Two qubits with ZZ coupling, and one mode with transverse coupling

With Pauli matrices X, Y, Z and an untruncated oscillator a, in units of a's quantum,
H = 1.5(Z₁ + Z₂) − 0.25Z₁Z₂ + a†a + 0.6(X₁ + X₂)(a + a†).
Bound the ground energy E from below, by sums of squares and by constraints on the ground state's moments.

Bounds are rounded outwards (lower ones down, upper ones up). Gaps and percentages come from the printed numbers, unless stated otherwise.

H is real and commutes with Z₁Z₂(−1)^(a†a) and the relabelling (2 → 1, 1 → 2). A Ritz state with up to 10 quanta gives E ≤ −3.45450876, which is S ≈ 0.205 below the uncoupled level at −3.250. Dropping the square A†A with A = 0.6(X₁ + X₂) + a leaves −0.72 + 1.5(Z₁ + Z₂) − 0.72X₁X₂ − 0.25Z₁Z₂, so E ≥ −4.0552, a gap of 2.9 S.

Any other squares A†A may be dropped too, if what remains acts on the qubits alone. Letting A combine a, a† and qubit operators of the same symmetry gives −3.4645, closing 98% of that gap. Further terms in A, the best pair first, with the runners-up in brackets:
X₁X₂a and X₁X₂a†: −3.45511, 99.9% closed (in their place, the pair with Z₁Z₂a would reach about −3.45643 and that with Y₁Y₂a −3.45766).

Pruned and rounded, such a certificate is H = R + Σ Qᵢⱼvᵢ†vⱼ, with Q positive semidefinite and given by its lower triangle:
v = (X₁ + X₂, i(Y₁ + Y₂), a, a†),
Q = [0.49; −0.43, 0.41; 0.38, −0.23, 0.83; 0.22, −0.23, 0, 0.17].
Expanding reproduces H's terms with oscillators, here up to adjoints and relabelling:
X₁a: 0.38 + 0.22 = 0.6
a†a: 0.83 + 0.17 = 1
iY₁a: 0.23 − 0.23 = 0
What remains is R = −1.97 + 0.64(Z₁ + Z₂) − 0.98X₁X₂ − 0.82Y₁Y₂ − 0.25Z₁Z₂, whose lowest eigenvalue gives E ≥ −3.52. This short version closes 89% of the first gap.

Allowing every A that is linear in the oscillator is the same as minimizing ⟨H⟩ over moments of degree 2 with all ⟨A†A⟩ ≥ 0, and gives −3.454588. An eigenstate also has ⟨[H, O]⟩ = 0, which that optimum violates. For example, with shares from unrounded bounds:
[H, X₁a] = −0.6 − 0.6X₁X₂ − X₁a + 3iY₁a − 0.5iY₁Z₂a has the mean 5.4e-4. Imposed alone, it closes under 1% of what is left.
[H, X₁X₂a²] = −1.2(X₁a + X₂a) − 2X₁X₂a² + 3i(X₁Y₂a² + Y₁X₂a²) has the mean −0.0012. Imposed alone, it closes under 1% of what is left.
[H, iY₁Z₂a] = 0.6(Y₁Y₂ − Z₁Z₂) − 0.5X₁a + 3X₁Z₂a − iY₁Z₂a + 1.2(Y₁Y₂a² + Y₁Y₂a†a − Z₁Z₂a² − Z₁Z₂a†a) has the mean 5.4e-4. Imposed alone, it closes under 1% of what is left.
A ground state has ⟨O†[H, O]⟩ ≥ 0 as well, since O cannot lower its energy. One case limits the fourth moment:
O = a²: ⟨1.2(X₁a†²a + X₂a†²a) + 2a†²a²⟩ ≤ 0.

In the table O runs over the products whose commutator fits the degree, and ⟨Oᵢ†[H, Oⱼ]⟩ is a positive matrix.
constraints | moments | lower bound | gap/S | time
degree 2: squares | 19 | −3.454588 | 3.9e-4 | 8 ms
and [H, O] | 19 | −3.454542 | 1.6e-4 | 8 ms
and O†[H, O] | 19 | −3.454542 | 1.6e-4 | 30 ms
degree 4: squares alone | 44 | −3.454588 | 3.9e-4 | 20 ms
and O†[H, O] for O = a² | 44 | −3.454525 | 7.9e-5 | 20 ms
and [H, O] | 44 | −3.4545157 | 3.4e-5 | 20 ms
and O†[H, O] | 44 | −3.45450878* | 9.8e-8 | 70 ms
*Proved, but the solver was too inaccurate to tell whether these constraints give more.
Squares of degree 4 alone gain nothing, as their quartic terms cannot cancel. The solver's residuals are bounded with the ground state's ‖aᵏψ‖ ≤ 1.2ᵏ, which follows from taking those powers for O. Maximizing ⟨H⟩ under the last row's constraints gives E ≤ −3.4545087 with no trial state.

With ⟨H⟩ held below the Ritz bound, the sixth row encloses these moments of the equal mixture of ground states:
moment | first row's optimum (uncertified) | proved
⟨Z₁⟩ | −0.938 | [−0.9379, −0.9378]
⟨Z₁Z₂⟩ | 0.888 | [0.8877, 0.8878]
⟨X₁a⟩ | −0.226 | [−0.2253, −0.2252]
⟨a²⟩ | 0.271 | [0.2703, 0.2704]
⟨a†a⟩ | 0.122 | [0.1216, 0.1218]